Temple's bound with a proved gap for a 16-site piece of the square lattice in the Hubbard model

The sites, with one orbital each, lie on a square grid:

 1   2   3   4   5   6
         7   8   9  10  11  12
                13  14  15  16

The 21 nearest-neighbour bonds are 1–2–3–4–5–6, 7–8–9–10–11–12, 13–14–15–16, 3–7, 4–8, 5–9, 6–10, 9–13, 10–14, 11–15 and 12–16. The Hamiltonian is H = −Σ tᵢⱼhᵢⱼ + U Σ nᵢ↑nᵢ↓, where hᵢⱼ = Σσ (c†ᵢσ cⱼσ + h.c.) hops along a bond. The hopping tᵢⱼ is 0.5 on 1–2, and 1 on the other bonds, with U = 6.

With four electrons and total spin 0, this finite lattice model has 5,440 multiplets, with energies E₀ ≤ E₁ ≤ …. We bound E₀ from both sides, using only products of the Hamiltonian with vectors.

Bounds are rounded outwards: lower ones (including Temple's ρ) down, and upper ones (the mean energies) up. Differences and percentages come from the printed numbers.

Temple's inequality says that a state with mean energy m and variance σ² gives E₀ ≥ m − σ²/(ρ − m), provided that m < ρ ≤ E₁. It follows from ⟨(H − E₀)(H − ρ)⟩ ≥ 0. A Ritz value for E₁ is an upper bound, so it can't serve as ρ. But the repulsion is positive, so no level Eⱼ falls as U grows, and at U = 0 all are known. The one-electron levels are ±2.958, ±2.371, ±1.760, ±1.163, ±0.956, ±0.582, ±0.420 and 0 (twice). Listing their occupations from the lowest up, the free singlets begin:

level | occupations | energy
E₀ | 22 | −10.658
E₁ | 211 | −10.047
E₂ | 121 | −9.460
E₃ | 2101 | −9.450
E₄ | 202 | −9.436
E₅ | 21001 | −9.243

The free E₁ gives ρ = −10.048, but at U = 6 the best trial state has m = −9.7371222, which is above it. So start from E₂ ≥ −9.461 and raise U in steps, with the start and the steps planned from the numerical low spectrum up to the final U. Eⱼ ≥ x means that at most j levels lie below x, so finding i of them in a window under x leaves at most j − i below the window, there and at all larger U. Residuals verify each value to 10⁻⁴ (0.03 s in all, without the planning).

U | known | eigenvalues found below that | conclusion
2.2 | E₂ ≥ −9.461 | −9.4808 | E₁ ≥ −9.481

So ρ = −9.481 is valid at U = 6. The trial states are Lanczos vectors grown from the free ground singlet, which has Σ⟨nᵢ↑nᵢ↓⟩ = 0.000001 + 0.00064 + 0.01902 + 0.04036 + 0.02019 + 0.00366 + 0.01008 + 0.03404 + 0.03755 + 0.04436 + 0.03343 + 0.00631 + 0.00395 + 0.02430 + 0.03295 + 0.00648 ≈ 0.31732, and so m ≈ −10.658 + 6×0.31732. The tridiagonal matrix begins with −8.75, 1.49, 5.53, 4.80, 2.14 on its diagonal and 3.04, 3.92, 8.56, 5.06 beside it. Lehmann's bound is Temple's for the vector of the same Krylov space that makes it highest. Widths are shares of the 0.983 that m gains in all.

Lanczos steps | m ≥ E₀ | σ² | ρ − m | Temple | width | Lehmann | width
0 | −8.754 | 9.25 | −0.727 | no bound | – | no bound | –
1 | −9.589 | 1.08 | 0.108 | −19.6 | 1018% | −19.0 | 957%
2 | −9.666 | 0.400 | 0.185 | −11.83 | 220% | −11.26 | 162%
3 | −9.709 | 0.116 | 0.228 | −10.22 | 52% | −10.08 | 38%
4 | −9.721 | 0.0632 | 0.240 | −9.99 | 27% | −9.87 | 15%
6 | −9.733 | 0.0157 | 0.252 | −9.796 | 6.4% | −9.764 | 3.2%
8 | −9.7363 | 0.00359 | 0.2553 | −9.751 | 1.5% | −9.7434 | 0.72%
10 | −9.73696 | 0.000715 | 0.25596 | −9.7398 | 0.29% | −9.7385 | 0.16%
12 | −9.73708 | 0.000149 | 0.25608 | −9.73767 | 0.060% | −9.73739 | 0.032%
15 | −9.737117 | 0.000026 | 0.256117 | −9.73722 | 0.010% | −9.737161 | 0.0045%
20 | −9.7371222 | 0.00000022 | 0.2561222 | −9.737124 | 0.00018% | −9.737123 | 0.000081%

Taking E₀ ≈ −9.7371222, after four steps the upper bound is off by 0.016 and Temple's by 0.25. The inequality allows the admixed states to sit at ρ, 0.256 above E₀, while their typical excitation energy σ²/(m − E₀) is 0.0632/0.016 ≈ 4.0. The numerical E₁ ≈ −9.037 in place of ρ would narrow Temple's last bracket by a factor of 2.73. Temple's last bound is −9.737124, and Lehmann's best gives −9.737123 ≤ E₀ ≤ −9.7371222. This singlet is nondegenerate, with the next at least 0.2561222 higher.